Using the spin of an open shell in a 2-RDM bound: 6 electrons in 6 orbitals of triplet cyanic acid with its C–N bond stretched to 3.15 Å

Triplet cyanic acid (CHNO, SMILES OC#N), with its C–N bond stretched from 1.24 to 3.15 Å. It lies in the xy plane. Bond lengths in Å: O–C 1.31. We keep 6 electrons in 6 localized ROHF/cc-pVDZ orbitals of the triplet, and freeze the other 16. Filled in the mean field: 1 = s(N), 2 = s(C). Half filled: 3 = p(C), 4 = p(N). Empty: 5 = πz*(O–C), 6 = p′(N).

H = Σ h_pq E_pq + ½ Σ (pq|rs)(E_pq E_rs − δ_qr E_ps), where E_pq = a_p†a_q + b_p†b_q, and a and b annihilate up and down electrons. Our bounds are for this finite model, defined by these rounded integrals, with h_pq = h_qp, (pq|rs) = (qp|rs) = (rs|pq) and all others zero. Repulsion integrals under 2 were replaced by their mean field. All energies are in millihartree.
h11 = −2768, h22 = −2213, h33 = −1840, h44 = −2259, h55 = −1787, h66 = −2294, h12 = −7, h13 = −5, h14 = 2, h16 = −71, h23 = 64, h34 = −5, h36 = 43
(11|11) = 688, (11|22) = 179, (11|33) = 173, (11|44) = 670, (11|55) = 162, (11|66) = 677, (22|22) = 618, (22|33) = 527, (22|44) = 176, (22|55) = 539, (22|66) = 191, (33|33) = 545, (33|44) = 171, (33|55) = 506, (33|66) = 185, (44|44) = 704, (44|55) = 160, (44|66) = 640, (55|55) = 581, (55|66) = 172, (66|66) = 719
(13|13) = 2, (14|14) = 138, (16|16) = 138, (23|23) = 96, (25|25) = 95, (26|26) = 3, (35|35) = 26, (36|36) = 9, (46|46) = 36
(11|12) = −2, (11|13) = 11, (11|23) = −24, (11|26) = 17, (11|36) = −43, (22|13) = −6, (22|16) = 24, (22|26) = −26, (22|36) = 38, (33|13) = −6, (33|14) = −3, (33|16) = 21, (33|23) = 8, (33|26) = −19, (33|36) = 40, (44|12) = −2, (44|13) = 11, (44|16) = 2, (44|23) = −23, (44|26) = 16, (44|36) = −40, (55|13) = −5, (55|14) = −2, (55|16) = 19, (55|23) = 4, (55|26) = −22, (55|36) = 38, (66|13) = 10, (66|16) = 3, (66|23) = −27, (66|26) = 18, (66|36) = −45
(12|16) = 5, (12|23) = −2, (13|16) = −12, (14|23) = 2, (14|34) = 3, (16|23) = −6, (16|36) = 3, (23|26) = 9, (25|35) = 3, (25|56) = −5, (26|36) = −4, (34|46) = −3, (35|56) = 3

How cheaply can we narrow the window on the energy E of the lowest triplet, and how much comes from its spin alone? The variational 2-RDM (two-electron reduced density matrix) lower bound, or bootstrap, is a semidefinite program. Its unknowns are the one- and two-body moments (expectation values), and it minimizes ⟨H⟩ under conditions that the true state meets. The moments that it finds, the minimizer, need not be those of any state. They can be taken real, and averaged over spin rotations and the changes of orbitals' signs that leave H unchanged. For an open shell, averaging over rotations makes the program smaller but the bound weaker. We start with the sum rules ⟨N⟩ = 6, ⟨E_pq N⟩ = 6⟨E_pq⟩ and ⟨S²⟩ = 2, and with ⟨O†O⟩ ≥ 0 for every O that removes two electrons (the P condition), adds two (Q) or moves one (G). Our plan from the start is to take the state with Sz = S in place of the average over rotations. In the first step we compare that with some cheap conditions, and then we set a target for the gap. At each later step we try further conditions, going on to larger ones, up to a limit, if none gains much. We shortlist them by their results, and from that list keep the cheapest that meets the target, or else the cheapest that gains at least nine tenths as much as the best.

For orbital 1, say, α1 = a1†a1, β1 = b1†b1, α1′ = 1 − α1, n1 = E11, m1 = 2 − n1, q1 = n1 − 1, S1 is its spin, and s1 projects on single occupation. A configuration lists the number of electrons in each orbital. The upper bound comes from a trial state, here the lowest triplet eigenvector, at −9041.804. Its main configurations, with their weights rounded down, are 221100 96.8%, 021102 1.5%, 201120 1.5%, 001122 0.02%. Numbers are computed in floating point unless they are called proved. Proved bounds are rounded outwards. Unproved energies and gains can be off by 1 in their last digit, as we round them so that they add up. Working uses the printed numbers, an expectation value given without working uses the unrounded moments, and a 0 may be a small number rounded.

Step 1. P, Q and G give −9051.517, which leaves a gap of 9.713. We show a few of the moments, rounded, in units of 10⁻⁴. We mostly pick ones that differ a lot from the trial state's, or that a test below depends on.
moment | meaning | trial state | minimizer
n6 | electrons in p′(N) | 320 | 2408
s4 | p(N) singly occupied | 10000 | 8818
S1·S4 | spin correlation of s(N) and p(N) | 0 | 110
S2·S3 | spin correlation of s(C) and p(C) | 0 | 116
S2·S4 | spin correlation of s(C) and p(N) | 0 | 133
S4·S6 | spin correlation of p(N) and p′(N) | 1 | 257
E63 | an electron from p(C) to p′(N) | 34 | −375
Against the trial state, the minimizer changes the terms of H that move no electrons by +14.43. Among the others, it saves most on moving an electron from p(C) to p′(N) (−6.21), then a pair from s(N) to p(N) (−6.11), then a pair from s(C) to πz*(O–C) (−5.92).

In this step we search separately for inequalities that involve the total spin, and reserve up to two numbered tests for them, even if other kinds of test promise more. To find the other numbered tests, we scan thousands of simple inequalities at the minimizer, and pick a few that it breaks, favouring short ones with a large estimated gain.

(1) Let T = S1 + S2, the spin of s(N) and s(C), and R = S − T. They must couple to spin 1, so T·S = ½(S² + T² − R²) is 0 if T² = 0, and otherwise has these ranges: T² = ¾, −½ to 1; T² = 2, −1 to 2. So 4 T² − 3 T·S ≥ 0.
⟨T²⟩ = ⟨¾ s1 + ¾ s2 + 2 S1·S2⟩ = ¾(3) + ¾(9) + 2(2) = 13
⟨T·R⟩ = ⟨S1·S3 + S1·S4 + S1·S5 + S1·S6 + S2·S3 + S2·S4 + S2·S5 + S2·S6⟩ = 45 + 110 + 0 + 0 + 116 + 133 + 0 + (−45) = 359
With T·S = T² + T·R, ⟨4 T² − 3 T·S⟩ = ⟨T² − 3 T·R⟩ = 13 − 3(359) = −1064, which is impossible. The trial state gives 2.4.

(2) While p(N) holds one electron, the other orbitals have spin ½ or 3/2, to make 1 in all. Then S4·S = ½(S² + S4² − (S − S4)²) is 1 or −½. So S4·S ≤ s4.
⟨S4·S⟩ = ⟨¾ s4 + S1·S4 + S2·S4 + S3·S4 + S4·S5 + S4·S6⟩ = ¾(8818) + 110 + 133 + 2167 + 2 + 257 = 9282.5
⟨s4 − S4·S⟩ = 8818 − 9282.5 = −464.5, which is impossible. The trial state gives 0.

(3) The spin of p(N) can couple to s(N) only while that holds one electron, and S1·S4 is −¾ in a singlet and ¼ in a triplet. So S1·S4 ≤ ¼ s1.
⟨¼ s1 − S1·S4⟩ = ¼(3) − 110 ≈ −109, which is impossible. The trial state gives 0.1.

Erdahl's T1 condition is ⟨O†O + OO†⟩ ≥ 0 for any sum O of products of three annihilators. The three-body terms cancel. T2 is like T1, but for products of a creator followed by two annihilators. T2′ extends T2 by letting each of its two squares add its own single annihilators, on any of the same orbitals, to O. Braces limit O to some orbitals. Doublet or quartet limits O to that spin. We can ask that a few orbitals have a positive reduced density matrix, with only the electron numbers and spins that the other orbitals can complete. Its higher moments are new unknowns, shared with any other condition on those orbitals.
A condition's cost is its number of Lagrange multipliers: one for an equation or inequality, and r(r + 1)/2 for each spin block with r rows, which makes 2034 for P, Q and G. Its least eigenvalue is that of its matrix at the current minimizer, in the moments' units, with a row for each distinct product of operators. Its gain is the rise in the bound when we add it and solve again. A density matrix has a row for each allowed state. Higher moments are chosen to make the least eigenvalue as large as possible, even where kept conditions share them.
Instead of averaging over rotations, we can take the member |ψ⟩ of the multiplet with Sz = S. Its up and down moments are then separate unknowns, the sum rules say that N↑ − 4, N↓ − 2 and S₊ = Σ a_p†b_p annihilate it, and each block has one change in Sz instead of one spin.
To search for good orbitals for a type of condition, we estimate the gains of many choices, solve with up to three of the most promising, and list the best. Other candidates may just take the orbitals of a numbered test. In all we solve with 16 conditions, and list 10.
condition | cost | least eigenvalue | gain
(1) alone | 1 | – | 0.287
(2) alone | 1 | – | 0.233
(2) for every choice of orbitals | 6 | – | 0.544
density matrix of {1,4} | 15 | −55 | 2.500
(3) for every choice of orbitals | 30 | – | 3.533
quartet T1 | 210 | −58 | 0.249
T2 on {1,3,4} | 423 | −151 | 2.495
T2′ on {1,2,4} | 606 | −179 | 2.575
T1 on {1,2,3,5,6} | 875 | −224 | 5.699
P, Q and G for Sz = S | 5772 | – | 9.115
Taking Sz = S gains most in this table, but we put a low cap on the others' cost. Adding all of T1 instead would gain 8.735 at a cost of 2695. As planned, we take Sz = S from now on, and the gap falls to 0.598. We set a target of 0.05.

Step 2.
moment | meaning | trial state | minimizer
s4 | p(N) singly occupied | 10000 | 9547
q3n5 | excess electrons in p(C) times electrons in πz*(O–C) | −1 | −100
q4n6 | excess electrons in p(N) times electrons in p′(N) | 0 | −463
α4 − β4 | spin density of p(N) | 10000 | 9507
α6 − β6 | spin density of p′(N) | 3 | 548

The negative eigenvalues of the whole T1 matrix, over spin orbitals, add up to −602 in those units, with most weight on products of the orbitals 235 (15%), 146 (10%), 156 (8%) and 256 (7%). Those of T2 add up to −2334, led by 6†15 (5%), 5†25 (5%), 1†16 (4%) and 3†16 (4%).

(4) X = α3 + α5 − β2′ takes integer values, so X(X − 1) ≥ 0.
⟨½X(X − 1)⟩ = ⟨β2′ − β2′α3 − β2′α5 + α3α5⟩ = 223 − 217 − 181 + 130 = −45, which is impossible. The trial state gives 0.1.

(5) X = q4 + n6 − m1, the electrons in s(N), p(N) and p′(N) less 3, takes integer values, so X² ≥ X.
⟨X⟩ = ⟨q4 + n6 − m1⟩ = −438 + 882 − 334 = 110
⟨X²⟩ = ⟨1 + 3 α1′ + 3 β1′ − α4 − β4 − α6 − β6 + 2 α1′β1′ − 2 α1′α4 − 2 β1′α4 − 2 α1′β4 − 2 β1′β4 − 2 α1′α6 − 2 β1′α6 − 2 α1′β6 − 2 β1′β6 + 2 α4β4 + 2 α4α6 + 2 β4α6 + 2 α4β6 + 2 β4β6 + 2 α6β6⟩ = 10000 + 3(167) + 3(167) − 9535 − 28 − 715 − 167 + 2(166) − 2(167) − 2(167) − 2(15) − 2(19) − 2(167) − 2(165) − 2(156) − 2(154) + 2(7) + 2(250) + 2(8) + 2(143) + 2(18) + 2(149) = 19
⟨½X(X − 1)⟩ = ½(19) − ½(110) = −45.5, which is impossible. The trial state gives 2.

Three sets in braces give the orbitals for each of O's three factors. Spin-resolved P, Q and G count only the part of O|ψ⟩ whose spin equals its Sz = M ≥ 0. With O′ = [S₊, O] and O″ = [S₊, O′], its squared norm is ⟨O†O⟩ − ⟨O′†O′⟩/(2M + 2) + ⟨O″†O″⟩/(2(2M + 2)(2M + 3)).
We solve with 13 conditions, and list 11.
condition | cost | least eigenvalue | gain
(5) alone | 1 | – | 0.250
(4) for every choice of orbitals | 60 | – | 0.209
T2 on {1,3}†{1}{2,6} | 176 | −35 | 0.229
density matrix of {2,3,5} | 205 | – | 0.352
density matrix of {1,4,6} | 205 | – | 0.359
T2′ on {2,3} | 216 | −36 | 0.091
density matrices of {1,3,6}, {2,3,5} and {2,3,6} | 615 | – | 0.419
T1 on {2,3,5,6} | 620 | −55 | 0.454
spin-resolved Q | 906 | −10 | 0.032
spin-resolved P | 906 | −1.2 | 0.005
spin-resolved G | 3960 | −17 | 0.065
We keep the density matrices of {1,3,6}, {2,3,5} and {2,3,6}, and the gap falls to 0.179.

Step 3. The unit is now 10⁻⁵.
moment | meaning | trial state | minimizer
m2n6 | holes in s(C) times electrons in p′(N) | 126 | 3079
n5n6 | electrons in πz*(O–C) times electrons in p′(N) | 100 | 3081
α4 − β4 | spin density of p(N) | 99999 | 99403
α6 − β6 | spin density of p′(N) | 29 | 602
E41² | a pair from s(N) to p(N) | 0 | −193

The negative eigenvalues of T1 add up to −1965, led by 455 (20%), 156 (13%), 126 (13%) and 155 (10%). Those of T2 add up to −16167, led by 2†45 (10%), 5†25 (8%), 2†25 (5%) and 1†15 (5%).

(6) This tests the amplitude for moving an electron from s(C) to p′(N) with the T1 operators u = b1a2b6 and v = b1a6b6, writing (u,v) for ⟨u†v + vu†⟩.
(u,u) = ⟨β1α2β6 + β1′α2′β6′⟩ = ⟨β6 + β1′α2′ − β1′β6 − α2′β6⟩ = 1590 + 596 − 1587 − 591 = 8
(v,v) = ⟨β1α6β6 + β1′α6′β6′⟩ = ⟨β1′ − β1′α6 − β1′β6 + α6β6⟩ = 1615 − 1612 − 1587 + 1588 = 4
(u,v) = ⟨−a6†a2β1′ + a6†a2β6⟩ = −18 + (−23) = −41
For O = u + v, (O,O) = 8 + 4 + 2(−41) = −70, which is impossible. The trial state gives 4.2.

We solve with 11 conditions, and list 8.
condition | cost | least eigenvalue | gain
T2 on {2,6}†{5}{2,3} | 176 | −57 | 0.018
density matrix of {1,2,6} | 205 | – | 0.063
T2′ on {1,2} | 216 | −28 | 0.001
T1 on {2,3,5,6} | 620 | −69 | 0.068
density matrices of {1,2,4}, {1,2,6}, {1,5,6} and {2,5,6} | 820 | – | 0.107
spin-resolved Q | 906 | −2.8 | 0.000
spin-resolved P | 906 | −1.3 | 0.000
spin-resolved G | 3960 | −15 | 0.006
The last addition has cut the gain of spin-resolved Q from 0.032 to 0.000. We keep the density matrices of {1,2,4}, {1,2,6}, {1,5,6} and {2,5,6}, and the gap falls to 0.072.

Step 4.
moment | meaning | trial state | minimizer
s4 | p(N) singly occupied | 99999 | 99925
m2n5 | holes in s(C) times electrons in πz*(O–C) | 6246 | 6290
α4 − β4 | spin density of p(N) | 99999 | 99921
α6 − β6 | spin density of p′(N) | 29 | 88
E62E63 | electrons from s(C) to p′(N) and from p(C) to p′(N) | 229 | 751
Against the trial state, the minimizer changes the terms of H that move no electrons by +0.119. Among the others, it saves most on moving two electrons from s(C) and p(C) to p′(N) (−0.042), then a pair from s(N) to p(N) (−0.036), then two electrons from s(C) to p(C) and p′(N) (−0.036).

The negative eigenvalues of T1 add up to −154, led by 256 (9%), 146 (9%), 255 (9%) and 235 (8%). Those of T2 add up to −548, led by 6†25 (7%), 2†16 (6%), 2†26 (5%) and 1†25 (4%).

(7) This tests the amplitude for moving two electrons from p(C) and p′(N) to πz*(O–C) with the T1 operators u = a2a5b5, v = a2b3a6 and w = a3a5b5.
(u,u) = ⟨α2α5β5 + α2′α5′β5′⟩ = ⟨α2′ − α2′α5 − α2′β5 + α5β5⟩ = 11
(v,v) = ⟨α2β3α6 + α2′β3′α6′⟩ = ⟨α2′ − α2′β3 − α2′α6 + β3α6⟩ = 1557
(w,w) = ⟨α3α5β5 + α3′α5′β5′⟩ = ⟨1 − α3 − α5 − β5 + α3α5 + α3β5 + α5β5⟩ = 1566
(u,v) = ⟨−a5†b5†b3a6⟩ = −139
(u,w) = ⟨−a3†a2 + a3†a2α5 + a3†a2β5⟩ = −86
(v,w) = 0
For O = 20u + 2v + w, (O,O) = 400(11) + 4(1557) + 1566 + 80(−139) + 40(−86) + 4(0) = −2366, which is impossible. The trial state gives 958.

We solve with 12 conditions, and list 9.
condition | cost | least eigenvalue | gain
(7) with any coefficients | 6 | −6.4 | 0.004
T1 on {1,4,6} | 92 | −2.3 | 0.000
T2′ on {1,2} | 216 | 5.1 | 0.000
T1 on {2,3,5,6} | 620 | −8.8 | 0.026
density matrices of {1,2,3}, {1,2,5}, {1,4,6} and {2,4,6} | 820 | – | 0.005
T2 on {1,2,3,6}†{5}{2,3,5} | 884 | −4.7 | 0.001
spin-resolved P | 906 | −0.31 | 0.000
spin-resolved Q | 906 | −1.8 | 0.000
spin-resolved G | 3960 | −1.9 | 0.001
We keep T1 on {2,3,5,6}, and the gap falls to 0.046.

That meets the target. All three spin-resolved conditions, in place of our additions, would leave 0.504. Leaving out each addition in turn would lose 0.004, 0.065 and 0.026. For comparison, P, Q and G for Sz = S would leave 0.028 with all of T1 at a cost of 8610, or 0.001 with all of T2′ at a cost of 109632.

For the conditions that we kept, the Lagrange multipliers write H as a constant plus terms with nonnegative expectation values (a sum-of-squares certificate, too long to print). Rounding them and the trial state, checking in exact arithmetic and rounding the result outwards proves −9041.851 ≤ E ≤ −9041.804.
Evaluating the certificate in the trial state shows where the remaining gap is, rounded so as to add up: 0.003 in P, 0.001 in Q, 0.024 in G, 0.005 in the density matrices of {1,3,6}, {2,3,5} and {2,3,6}, 0.005 in the density matrices of {1,2,4}, {1,2,6}, {1,5,6} and {2,5,6} and 0.008 in T1 on {2,3,5,6}.